Sobolev's inequality for an ellipsoidal well

A particle in three dimensions has H = −∇² − λv (ħ²/2m = 1), with v = 1/(s² + 1)² and s² = 3x² + xy + 4y² + z². Enclose the coupling λ* above which it binds.

Bounds are rounded outwards (lower ones down, upper ones up). Their gap and ratio come from the rounded numbers as printed.

Sobolev's inequality ∫|∇ψ|² ≥ 3(π/2)^(4/3)‖ψ‖₆² and Hölder's exclude binding while λ(∫v^(3/2))^(2/3) ≤ 3(π/2)^(4/3). The form s² has the matrix [[3, 1/2, 0], [1/2, 4, 0], [0, 0, 1]], with determinant 47/4 and trace 8. As ∫s²v^(3/2) ds = π/16, ∫v^(3/2) = 4π·(π/16)/√(47/4) = √47·π²/94, and λ* ≥ 3(47/4)^(1/3) > 6.82.

For a trial function f(s), cut off far out, |∇s|² averages to a third of the trace. Here f = 1/√(s² + 1) has ∫s²f′² ds = 3π/16 and ∫s²vf² ds = π/16, so λ* ≤ (8/3)·(3π/16)/(π/16) = 8.

So 6.82 ≤ λ* ≤ 8.00, a gap of 15% of the upper bound. The bounds' ratio is 1.17, of which a factor 1.17 is the arithmetic over the geometric mean of the matrix's eigenvalues.